Planar squeezing of a spin 5: bounds from sums of squares

How closely can a spin have both S_x = 4.5 and S_y = 0? The mean of (S_x − 4.5)² + 0.5 S_y² is that of H + 20.25. On the 11 states of S = 5, with [S_x, S_y] = iS_z,
H = S_x² + 0.5 S_y² − 9 S_x.
Bound the lowest eigenvalue E.

Bounds are rounded outwards (lower ones down, upper ones up). Gaps come from the printed numbers, unless stated otherwise.

A coherent state along the unit vector n has ⟨S_x²⟩ = 22.5 n_x² + 2.5, so ⟨H⟩ = 22.5 n_x² + 11.25 n_y² − 45 n_x + 3.75. At n = (1, 0, 0), E ≤ −18.750. With m the projection on the unrounded best n, the states m = 4 and 3 lie 2.25 and 6.00 above m = 5, and |⟨5|H|3⟩| ≈ 1.68. Mixing m ≥ 3 gives E ≤ −19.1869, m ≥ 1 gives E ≤ −19.2260 and m ≥ −3 gives E ≤ −19.2269.

Berezin–Lieb. H is an integral over coherent-state projectors, which resolve the identity, of a function found by S_x → 6 n_x and S_x² → 6·6.5 n_x² − 3. So E is at least that function's minimum on the sphere. The function is 39 n_x² + 19.5 n_y² − 54 n_x − 4.5. Completing squares, E ≥ −4.5 − 27²/39 ≥ −23.193.

Real squares. No multiple of the Casimir S_x² + S_y² + S_z² = 30 is needed. Completing each square, E ≥ 0 − 4.5² ≥ −20.250. Equality would need the sharp values S_x = 4.5 and S_y = 0, against ΔS_y ΔS_z ≥ |⟨S_x⟩|/2 = 2.25.

Complex squares are positive too, and bring in the commutators:
A = 1.02 S_x − 4.45, A†A = 1.0404 S_x² − 9.078 S_x + 19.8025,
B = 0.02 S_z − 0.1 iS_y, B†B = 0.01 S_y² + 0.0004 S_z² − 0.002 S_x.
With 0.02 times the Casimir,
H + 0.6 = 1.02 S_x² + 0.52 S_y² + 0.02 S_z² − 9 S_x = A†A/1.02 + B†B/0.02 + r S_y² − 4.45²/1.02,
where r = 0.52 − 0.1²/0.02 ≈ 0.020 > 0. So E ≥ −0.6 − 4.45²/1.02 ≥ −20.015.

Diagonalization gives E ≤ −19.226975, which is about 0.477 below the best coherent state's −18.7500. Gaps are shares of that 0.477. The ground state's unrounded moments give ⟨A†A/1.02⟩ ≈ 0.55, ⟨B†B/0.02⟩ ≈ 0.21 and ⟨r S_y²⟩ ≈ 0.024. The best sums of squares of polynomials of degree d in the spin give these bounds, beside the (uncertified) moments of their dual solutions. Each row has its own certificate, which isn't printed, so d = 1 can beat the rounded squares above.
d | operators | E ≥ | gap | ⟨S_x²⟩ | ⟨S_y²⟩ | ⟨S_z²⟩ | ⟨S_x⟩ | time
1 | 4 | −20.005044 | 163% | 18.93 | 0.45 | 10.62 | 4.35 | 20 ms
2 | 9 | −19.227144 | 0.035% | 23.75 | 1.19 | 5.07 | 4.84 | 60 ms
3 | 16 | −19.226976 | 0.00021% | 23.75 | 1.19 | 5.06 | 4.84 | 0.1 s
exact | – | −19.226976 | – | 23.75 | 1.19 | 5.06 | 4.84 | –

For other spins, with the linear terms multiplied by S/5, the energy, that scale and each method's gap are below. The row S = 5 uses the figures above, and the others unrounded ones.
S | E ≤ | scale | Berezin–Lieb | real squares | d = 1 | d = 2
5/2 | −4.511 | 0.137 | 1856% | 402% | 287% | ≤0.01%
5 | −19.226 | 0.477 | 831% | 214% | 163% | 0.035%
10 | −78.986 | 1.22 | 551% | 165% | 137% | 0.27%
20 | −319.527 | 2.22 | 571% | 201% | 183% | 2.1%